Counting the bound states of the well (6 + r³)e^(−r)

In the continuum in three dimensions, H = −∇² + V(r) (ħ = 1, mass ½), with V(r) = −4(6 + r³)e^(−r). For E = 0, −2 and −4, limit the number N(ℓ) of levels below E with angular momentum ℓ, and the total Σ(2ℓ + 1)N(ℓ).

Limits and their constants are rounded outwards to the digits shown (lower ones down, upper ones up), before being turned into whole counts. The tables' limits and the percentages come from the printed numbers.

In t = ln r, N(ℓ) counts the levels of −d²/dt² − q below −λ², where λ = ℓ + ½ and q = r²(E − V). At E = 0, q = 4r²(6 + r³)e^(−r), which peaks at r ≈ 4.9. As q ≤ 88.46 ≤ 9.5², only ℓ ≤ 8 can count (Hardy). Each nodal interval needs its own share of ∫q₊^p dt, where q₊ = max(q, 0) (Bargmann for p = 1, otherwise Glaser–Martin–Grosse–Thirring):
∫q₊ dt = 120, times 1/2, gives N ≤ 60.00/λ
∫q₊² dt = 6966, times 3/16, gives N ≤ 1307/λ³
∫q₊⁴ dt ≈ 3.7305×10⁷, times 945/8192, gives N ≤ 4304000/λ⁷
∫√q₊ dt ≈ 20.320, times 2/π, gives N ≤ 12.94, as V is monotonic (Calogero–Cohn)
Solvable wells in t, with y ∝ r^b, give both limits. Morse's c + A(2y − y²) has ⌈(√A − √(λ² − c))/|b| − ½⌉ levels. Pöschl and Teller's c + Ay/(1 + y)² has ⌈(√(A + b²/4) − 2√(λ² − c))/b − ½⌉ levels. A negative count means none. Interval arithmetic proves:
(a) Aimed at ℓ = 6, y = (r/4.9)^(2/3) allows q ≥ −254.51 + 340(2y − y²), so N ≥ ⌈27.158 − 3√(λ² + 254.51)/2⌉.
(b) Aimed at ℓ = 0, y = (r/5.7)^(3/2) allows q ≥ −0.14 + 70(2y − y²), so N ≥ ⌈5.077 − 2√(λ² + 0.14)/3⌉.
(c) Aimed at ℓ = 6, y = (r/4.7)⁴ allows q ≤ 26.68 + 268y/(1 + y)², so N ≤ ⌈3.624 − √(λ² − 26.68)/2⌉ for λ² > 26.68.
(d) Aimed at ℓ = 0, y = (r/4.5)² allows q ≤ 0.08 + 360y/(1 + y)², so N ≤ ⌈9.000 − √(λ² − 0.08)⌉.
The table has the three integral limits that depend on λ, which are to be rounded down, and the lettered ones, which are to be rounded up. Then come the range that all the limits prove, Calogero and Cohn's included, and the true N from a validated node count.
ℓ | p=1 | p=2 | p=4 | (a) | (b) | (c) | (d) | proved | N
0 | 120 | 10500 | 551000000 | 3.21 | 4.66 | none | 8.59 | 5–9 | 6
1 | 40.0 | 388 | 252000 | 3.12 | 4.04 | none | 7.53 | 5–8 | 6
2 | 24.0 | 83.7 | 7060 | 2.93 | 3.39 | none | 6.52 | 4–7 | 5
3 | 17.2 | 30.5 | 669 | 2.65 | 2.73 | none | 5.52 | 3–6 | 4
4 | 13.4 | 14.4 | 116 | 2.29 | 2.06 | none | 4.51 | 3–5 | 3
5 | 10.91 | 7.86 | 28.3 | 1.84 | 1.40 | 2.68 | 3.51 | 2–3 | 3
6 | 9.24 | 4.76 | 8.78 | 1.31 | 0.73 | 1.66 | 2.51 | 2 | 2
7 | 8.00 | 3.10 | 3.23 | 0.71 | 0.07 | 0.91 | 1.51 | 1 | 1
8 | 7.06 | 2.13 | 1.35 | 0.04 | −0.60 | 0.25 | 0.51 | 1 | 1
The total, 195, is bracketed by 5 + 15 + 20 + 21 + 27 + 22 + 26 + 15 + 17 = 168 and 9 + 24 + 35 + 42 + 45 + 33 + 26 + 15 + 17 = 246. For ℓ ≤ 8, Bargmann alone allows 1062, and all the integrals 491. Numerically, as λ rises from ½, N drops at λ ≈ 1.502, 2.808, 4.189, 5.668, 7.179 and 8.684. These have Σλ ≈ 30.030 and Σλ³ ≈ 1306.0, which are 50% and 99.9% of their Lieb–Thirring limits, 60.00 and 1307.

At E = −2, q = 4r²(6 + r³)e^(−r) − 2r², which peaks at r ≈ 4.0 and vanishes at 6.18. As q ≤ 50.07 ≤ 7.5², only ℓ ≤ 6 can count. The integrals are about 56.329, 1813.9, 3080500 and 12.889, so N ≤ 28.17/λ, 340.2/λ³, 355400/λ⁷ and 8.21.
(a) Aimed at ℓ = 4, y = (r/4)^(3/2) allows q ≥ −16.51 + 65(2y − y²), so N ≥ ⌈4.874 − 2√(λ² + 16.51)/3⌉.
(b) Aimed at ℓ = 0, y = (r/3.8)^(3/2) allows q ≥ −0.17 + 33(2y − y²), so N ≥ ⌈3.329 − 2√(λ² + 0.17)/3⌉.
(c) Aimed at ℓ = 4, y = (r/3.7)⁴ allows q ≤ 10.73 + 168y/(1 + y)², so N ≤ ⌈2.779 − √(λ² − 10.73)/2⌉ for λ² > 10.73.
(d) Aimed at ℓ = 0, y = (r/3.4)² allows q ≤ 0.02 + 208y/(1 + y)², so N ≤ ⌈6.729 − √(λ² − 0.02)⌉.
ℓ | p=1 | p=2 | p=4 | (a) | (b) | (c) | (d) | proved | N
0 | 56.4 | 2730 | 45500000 | 2.14 | 2.89 | none | 6.25 | 3–7 | 4
1 | 18.8 | 101 | 20900 | 1.98 | 2.29 | none | 5.24 | 3–6 | 3
2 | 11.3 | 21.8 | 583 | 1.69 | 1.63 | none | 4.24 | 2–5 | 3
3 | 8.05 | 7.94 | 55.3 | 1.29 | 0.97 | 2.17 | 3.24 | 2–3 | 2
4 | 6.26 | 3.74 | 9.52 | 0.83 | 0.31 | 1.24 | 2.24 | 1–2 | 1
5 | 5.13 | 2.05 | 2.34 | 0.31 | −0.35 | 0.57 | 1.24 | 1 | 1
6 | 4.34 | 1.24 | 0.73 | −0.24 | −1.02 | −0.02 | 0.24 | 0 | 0
The total, 62, is bracketed by 3 + 9 + 10 + 14 + 9 + 11 = 56 and 7 + 18 + 25 + 21 + 18 + 11 = 100.

At E = −4, q = 4r²(6 + r³)e^(−r) − 4r², which peaks at r ≈ 3.3 and vanishes at 4.70. As q ≤ 23.83 ≤ 5.5², only ℓ ≤ 4 can count. The integrals are about 27.093, 398.082, 146190 and 9.1016, so N ≤ 13.55/λ, 74.65/λ³, 16870/λ⁷ and 5.80.
(a) Aimed at ℓ = 0, y = (r/3.3)² allows q ≥ 23(2y − y²), so N ≥ ⌈1.897 − λ/2⌉.
(b) Aimed at ℓ = 3, y = (r/3.1)⁶ allows q ≤ 10.56 + 60y/(1 + y)², so N ≤ ⌈0.885 − √(λ² − 10.56)/3⌉ for λ² > 10.56.
(c) Aimed at ℓ = 0, y = r/3.3 allows q ≤ 24(2y − y²), so N ≤ ⌈4.399 − λ⌉.
ℓ | p=1 | p=2 | p=4 | (a) | (b) | (c) | proved | N
0 | 27.1 | 598 | 2160000 | 1.64 | none | 3.90 | 2–4 | 3
1 | 9.04 | 22.2 | 988 | 1.14 | none | 2.90 | 2–3 | 2
2 | 5.42 | 4.78 | 27.7 | 0.64 | none | 1.90 | 1–2 | 1
3 | 3.88 | 1.75 | 2.63 | 0.14 | 0.46 | 0.90 | 1 | 1
4 | 3.02 | 0.82 | 0.46 | −0.36 | −0.15 | −0.10 | 0 | 0
The total, 21, is bracketed by 2 + 6 + 5 + 7 = 20 and 4 + 9 + 10 + 7 = 30.